Bound states of a waveguide dead end with one lead

· · · · A · · ·
· · · · B · · ·
· · · · C D · ·
· E · F G · · ·
H I J K L M N O
· · · · P · · ↓

The lettered columns are 2, 1, 2, 3, 1, 2, 1 and 2 wide, and the rows, from the top, 2, 2, 1, 2, 1 and 2 high. The arrow continues its row or column to infinity. With hard walls, bound the eigenvalues λₙ of −∇² below the continuum.

Bounds are rounded outwards (lower ones down, upper ones up). Gaps and binding energies come from the printed numbers.

The lead is 2 wide, so the continuum's edge is π²/4 = 2.467401. Hersch's method gives each shared border its own number p, and adds p∫ψ² over that border to the energy on one side and −p∫ψ² on the other, which changes nothing in total. Each piece then separates into intervals with these Robin coefficients at their ends (∞ at walls), and λ₁ is at least the lowest piece's level. The table gives each interval's two coefficients and its ground state, with rounded constants and coordinates measured within the piece, and adds up the exact levels, each rounded down.

piece | x ends: ground state | y ends: ground state | level ≥
A | (∞, ∞): sin(πx) | (−2.87, ∞): sinh(2.87(2−y)) | 9.869 − 8.237 = 1.632
B | (∞, ∞): sin(πx) | (−2.87, 2.87): exp(−2.87y) | 9.869 − 8.237 = 1.632
C | (∞, 2.87): sin(2.44x) | (−2.08, 2.87): sinh(2.07(1−y) + 0.91) | 5.941 − 4.282 = 1.659
D | (−2.87, ∞): sinh(2.87(2−x)) | (∞, ∞): sin(πy) | −8.237 + 9.869 = 1.632
E | (∞, ∞): sin(πx) | (−2.87, ∞): sinh(2.87(2−y)) | 9.869 − 8.237 = 1.632
F | (∞, 0.62): sin(0.753x) | (0.55, ∞): sin(1.03(2−y)) | 0.567 + 1.061 = 1.628
G | (−0.62, ∞): sin(1.03(1−x)) | (0.25, 2.08): sin(0.767(2−y) + 0.35) | 1.057 + 0.587 = 1.644
H | (∞, −2.87): sinh(2.87x) | (∞, ∞): sin(πy) | −8.237 + 9.869 = 1.632
I | (2.87, −2.08): sinh(2.07x + 0.91) | (∞, 2.87): sin(2.44y) | −4.282 + 5.941 = 1.659
J | (2.08, −2.87): cosh(2.87x + 0.92) | (∞, ∞): sin(πy) | −8.237 + 9.869 = 1.632
K | (2.87, 0.43): sin(0.646x + 0.22) | (∞, −0.55): sin(1.11y) | 0.416 + 1.234 = 1.650
L | (−0.43, 2.87): sin(0.807(1−x) + 0.27) | (2.87, −0.25): sin(0.991y + 0.33) | 0.651 + 0.982 = 1.633
M | (−2.87, 2.86): cosh(2.87(2−x) + 3.2) | (∞, ∞): sin(πy) | −8.237 + 9.869 = 1.632
N | (−2.86, 1.54): cosh(2.87(1−x) + 0.60) | (∞, ∞): sin(πy) | −8.212 + 9.869 = 1.657
O | (−1.54, ∞): sinh(1.53(2−x)) | (0.91, ∞): sin(2.00(1−y)) | −2.352 + 3.992 = 1.640
P | (∞, ∞): sin(πx) | (∞, −2.87): sinh(2.87y) | 9.869 − 8.237 = 1.632

The lead at O, with p = −0.91, has π²/4 − 0.91² ≥ 1.639. So λ₁ ≥ 1.628.

Cutting off a lead 1.5 widths down with a Robin wall of coefficient κ leaves a tail that costs at least its threshold minus κ². So λₙ is at least the smaller of that and the cut region's n-th level, which finite elements bound by Lehmann–Goerisch. The same functions, with tails that decay at the rate κ, give upper bounds. Binding is the edge minus the upper bound.

n | κ | lower | upper | binding/edge | gap/binding
1 | 0.8921 | 1.67121 | 1.67123 | 32.3% | 0.0025%

Neumann cuts at the arrows' tails leave level 2 at or above 3.394, so exactly one level lies below the edge. The maps give the trial probabilities in percent (uncertified).

n = 1, with under 1% in the lead:
 ·  ·  ·  · <1  ·  ·  ·
 ·  ·  ·  · <1  ·  ·  ·
 ·  ·  ·  · <1 <1  ·  ·
 · <1  · 71  8  ·  ·  ·
<1 <1 <1 18  3 <1 <1 <1
 ·  ·  ·  · <1  ·  ·  ·